Thermal magnetization of the spin-½ XY antiferromagnet in a field on the Lieb lattice at T = 10

The infinite Lieb lattice has sites A, B and C in each cell (x,y). The bonds are A–B, A–B(−1,0), A–C, A–C(0,−1) and their translates, where a bare letter means cell 0. Each site has Pauli matrices X, Y, Z, and H is the sum of XᵢXⱼ + YᵢYⱼ over bonds and −3 Zᵢ over sites. Bound ⟨Z₁⟩, where spin 1 is on A, in any equilibrium state at temperature T = 10 that has all of H's symmetries.

Bounds are rounded outwards (lower ones down, upper ones up), unless marked "about". Gaps come from the printed numbers.

In equilibrium no local operator a can lower the free energy, which gives the energy–entropy balance ⟨a†[H,a]⟩/T ≥ ⟨a†a⟩ ln(⟨a†a⟩/⟨aa†⟩). The right side is convex, and so at least its tangent (1 + t)⟨a†a⟩ − c⟨aa†⟩ whenever c ≥ eᵗ.

Number the nearby sites 2 = B, 3 = B(−1,0), 4 = C, 5 = C(0,−1), 6 = A(1,0). Then [H, X₁] = −2iZ₁Y₂ − 2iZ₁Y₃ − 2iZ₁Y₄ − 2iZ₁Y₅ − 6iY₁ and [H, Z₁] = −2iY₁X₂ + 2iX₁Y₂ − 2iY₁X₃ + 2iX₁Y₃ − 2iY₁X₄ + 2iX₁Y₄ − 2iY₁X₅ + 2iX₁Y₅, and so on. Symmetry, with complex conjugation, reduces the averages needed below to m₁ = ⟨Z₁⟩, m₂ = ⟨X₁X₂⟩, m₃ = ⟨Z₁Z₂⟩, m₄ = ⟨X₁X₆⟩, m₅ = ⟨X₂X₃⟩ and m₆ = ⟨X₂X₄⟩. Each inequality is scaled to whole numbers.

For a lower bound:
a = X₁ + iY₁ has ⟨a†a⟩ = 2 − 2m₁, ⟨aa†⟩ = 2 + 2m₁ and ⟨a†[H,a]⟩ = −12 + 12m₁ − 16m₂, and with t = −1/4, c = 11/14 gives −79 + 299m₁ − 112m₂ ≥ 0.
a = Z₂ − iX₁Y₂ + iY₁X₂ − Z₁ has ⟨a†a⟩ = 4 − 8m₂ − 4m₃, ⟨aa†⟩ = 4 + 8m₂ − 4m₃ and ⟨a†[H,a]⟩ = 16 − 64m₂ − 16m₃ + 8m₄ + 8m₅ + 16m₆, and with t = 1, c = 11/4 gives 23 + 158m₂ − 23m₃ + 4m₄ + 4m₅ + 8m₆ ≥ 0.
Added with weights 7, 5, these make −438 + 2093m₁ + 6m₂ − 115m₃ + 20m₄ + 20m₅ + 40m₆ ≥ 0. As no m exceeds 1 in size, m₁ ≥ 237/2093, about 0.113.

For an upper bound:
a = X₁ − iY₁ has ⟨a†a⟩ = 2 + 2m₁, ⟨aa†⟩ = 2 − 2m₁ and ⟨a†[H,a]⟩ = 12 + 12m₁ − 16m₂, and with t = 1, c = 11/4 gives 27 − 83m₁ − 16m₂ ≥ 0.
a = Z₂ − iX₁Y₂ + iY₁X₂ − Z₁ has ⟨a†a⟩ = 4 − 8m₂ − 4m₃, ⟨aa†⟩ = 4 + 8m₂ − 4m₃ and ⟨a†[H,a]⟩ = 16 − 64m₂ − 16m₃ + 8m₄ + 8m₅ + 16m₆, and with t = 1, c = 11/4 gives 23 + 158m₂ − 23m₃ + 4m₄ + 4m₅ + 8m₆ ≥ 0.
Added with weights 10, 1, these make 293 − 830m₁ − 2m₂ − 23m₃ + 4m₄ + 4m₅ + 8m₆ ≥ 0. As no m exceeds 1 in size, m₁ ≤ 167/415, about 0.402.

Imposing this for every a on k connected sites, at 12 equally spaced t up to ±1.1, with stationarity and positive density matrices on k + 1 sites, is a semidefinite program. Gaps are relative to the last interval's midpoint, 0.281.
k | shapes of k sites | unknown averages | m₁ ≥ | m₁ ≤ | gap | time
1 | 2 | 4 | −0.071 | 0.455 | 187% | 0.1 s
2 | 1 | 19 | 0.232 | 0.322 | 32% | 0.2 s
3 | 3 | 72 | 0.249 | 0.313 | 23% | 3 s

At k = 3, the range is [−1.000, 1.000] without the balance inequalities, [0.249, 0.492] with only the negative t, [0.199, 0.313] with only the positive t, and [0.248, 0.316] with four t up to ±0.9. Leaving out stationarity gives [0.245, 0.316]. At other temperatures, with the t spaced to suit, it is [0.072, 0.078] at T = 40, [0.138, 0.157] at T = 20, [0.389, 0.566] at T = 5 and [0.488, 0.817] at T = 5/2.